A ground-state bootstrap for a spin-½ chain of period two with XZX, XZ, YY and ZZ terms

Each cell n ∈ ℤ has two spins ½, with Pauli matrices (Xₙ, Yₙ, Zₙ) and (X′ₙ, Y′ₙ, Z′ₙ), and

H = Σₙ [XₙZ′ₙXₙ₊₁ + 0.25 X′ₙZₙ₊₁ − 2 Y′ₙYₙ₊₁ − 1.5 Z′ₙZₙ₊₁].

Without a trial state, bound ⟨X′ₙZₙ₊₁⟩ and the energy per cell, e, in every translation-invariant ground state.

Bounds are rounded outwards (lower ones down, upper ones up). Widths and percentages come from the printed bounds.

A ground state is stationary and no local operator A can lower its energy, so ⟨[H, A]⟩ = 0 and ⟨A†[H, A]⟩ ≥ 0. For example,

[H, Xₙ] = 2i(0.25X′ₙ₋₁Yₙ + 2Y′ₙ₋₁Zₙ − 1.5Z′ₙ₋₁Yₙ),
[H, Zₙ] = 2i(−2Y′ₙ₋₁Xₙ − Xₙ₋₁Z′ₙ₋₁Yₙ − YₙZ′ₙXₙ₊₁),
[H, X′ₙ] = 2i(−1.5Y′ₙZₙ₊₁ + 2Z′ₙYₙ₊₁ + XₙY′ₙXₙ₊₁),
[H, Z′ₙ] = 2i(−2X′ₙYₙ₊₁ − 0.25Y′ₙZₙ₊₁).

A semidefinite program over locally translation-invariant density matrices on four spins (ordered 1, 1′, 2, …) gives only ⟨X′ₙZₙ₊₁⟩ ≥ −1. Each line adds one equation, or the real part of one inequality, rescaled and with its strings translated to the origin. It was picked for its gain and brevity, from up to 12 violated ones tried at that step. Its value at the previous optimum and the program's new bound follow. Any last steps that gained almost nothing are left out.
- A = Y′₁: ⟨6X′₁Z₂ + Z′₁Z₂ − 4X₁X′₁X₂⟩ = 0 (was −6.00), and now ⟨X′ₙZₙ₊₁⟩ ≥ −0.641.

Starting afresh from ⟨X′ₙZₙ₊₁⟩ ≤ 1:
- A = Y′₁: ⟨6X′₁Z₂ + Z′₁Z₂ − 4X₁X′₁X₂⟩ = 0 (was 6.00), and now ⟨X′ₙZₙ₊₁⟩ ≤ 0.641.
- A = Y′₁: ⟨X′₁Z₂ − 6Z′₁Z₂ + 4X₁Z′₁X₂⟩ ≤ 0 (was 7.81), and now ⟨X′ₙZₙ₊₁⟩ ≤ 0.552.

Starting afresh from e ≤ 3.818:
- A = X′₁: ⟨4Y′₁Y₂ + 3Z′₁Z₂ − 2X₁Z′₁X₂⟩ ≥ 0 (was −7.58), and now e ≤ 0.251.
- A = Y′₁: ⟨6X′₁Z₂ + Z′₁Z₂ − 4X₁X′₁X₂⟩ = 0 (was 6.00), and now e ≤ 0.154.
- A = Y′₁: ⟨X′₁Z₂ − 6Z′₁Z₂ + 4X₁Z′₁X₂⟩ ≤ 0 (was 5.15), and now e ≤ 0.138.

The state may be averaged over complex conjugation and over the Pauli strings that commute with H, which settles many equations. With the remaining ones that fit the window (for single strings A within it), and the inequalities of all A on k adjacent spins, the bounds are as follows. Widths are those of e, relative to the estimate |e| ≈ 3.62086 from the trial state below.

spins | k | equations | ⟨X′ₙZₙ₊₁⟩ | e | width / |e| | time
3 | 1 | 3 | −0.641 to 0.552 | −3.818 to 0.001 | 105% | 0.04 s
4 | 1 | 7 | −0.641 to 0.552 | −3.818 to 0.001 | 105% | 0.08 s
5 | 3 | 66 | −0.16687 to −0.16679 | −3.62088 to −3.62049 | 0.011% | 2 s

A matrix-product state of bond dimension 8 has ⟨X′ₙZₙ₊₁⟩ = −0.16686 and proves e ≤ −3.62086. On five spins:

conditions | ⟨X′ₙZₙ₊₁⟩
equations only | −0.395 to 0.395
equations, k = 1 | −0.394 to 0.363
equations, k = 2 | −0.168 to −0.153
equations, k = 3 | −0.16687 to −0.16679
e ≤ −3.62086 only | −0.1702 to −0.1635
equations, k = 3, e ≤ −3.62086 | −0.16686 to −0.16684

Without a trial state, the best bounds are −0.16687 ≤ ⟨X′ₙZₙ₊₁⟩ ≤ −0.16679 and −3.62088 ≤ e ≤ −3.62049. They come from the first table's row for five spins. The programs' certificates are not printed.